Onsager's bound for 10 line charges in a round harmonic trap

10 classical line charges (or point vortices) move in a plane: 2 of kind A (charge q = 1, stiffness s = 1), 4 of kind B (charge q = 2, stiffness s = 2) and 4 of kind C (charge q = 3, stiffness s = 3). A pair at distance r has the energy −qq′ ln r, and the trap gives each particle qsρ²/2, where ρ is its distance from the centre. Enclose the lowest energy E₀.

Bounds are rounded outwards (lower ones down, upper ones up). Percentage gaps come from the printed bounds.

Onsager's idea is to smear each charge over a disc of radius a. By Newton's theorem that can only lower the repulsions, and it adds the self-energy q²(1/8 − ½ ln a). The result is a charged fluid, whose energy is convex in its density, so it can't lie below the fluid's equilibrium.

The fluid. A layer that encloses the charge y balances at ρ² = y/s, and adds (y/2)(1 − ln(y/s)) per unit charge, whose integral is y²(3/8 − ¼ ln(y/s)). Stiffer kinds lie inside, with empty gaps between them.
kind | y | ρ | energy
C | 0 to 12 | 0 to 2 | 4.09
B | 12 to 20 | 2.449 to 3.162 | −69.76
A | 20 to 22 | 4.472 to 4.69 | −42.94
The total is −108.61.

Smearing also raises a particle's trap energy by (1/4)qsa². The two costs are least at a² = q/s, when the disc has the fluid's density, and then total q²(3/8 − ½ ln a). The table uses the unrounded a.
kind | a | cost each | cost in all
A | 1 | 0.375 | 0.75
B | 1 | 1.5 | 6.00
C | 1 | 3.375 | 13.50
Subtracting 20.25 gives E₀ ≥ −128.86.

The best of 300 numerical descents gives −128.86 ≤ E₀ ≤ −124.88. Its particles lie at these ρ:
kind | fluid | crystal | 2a | median distance to the nearest particle of any kind
A | 4.47–4.69 | 2 at 4.39 | 2.00 | 2.95
B | 2.45–3.16 | 4 at 2.72 | 2.00 | 1.93
C | 0.00–2.00 | 2 at 1.08, 2 at 1.44 | 2.00 | 1.80

Overlapping discs account for 0.3% of the gap (uncertified, from unrounded values): 4 BC pairs within 2.00, the closest at 1.93 (under 0.1%) and 4 CC pairs within 2.00, the closest at 1.80 (0.3%). The rest is the smeared crystal's energy above the fluid's. Relative to Σq² = 54, the gap is 7.4%. Other shapes, each at its best size, do no better:
smearing | lower bound | gap
hollow rings | −131.47 | 12%
Gaussian clouds | −129.90 | 9.3%
discs of one radius, 1 | −128.86 | 7.4%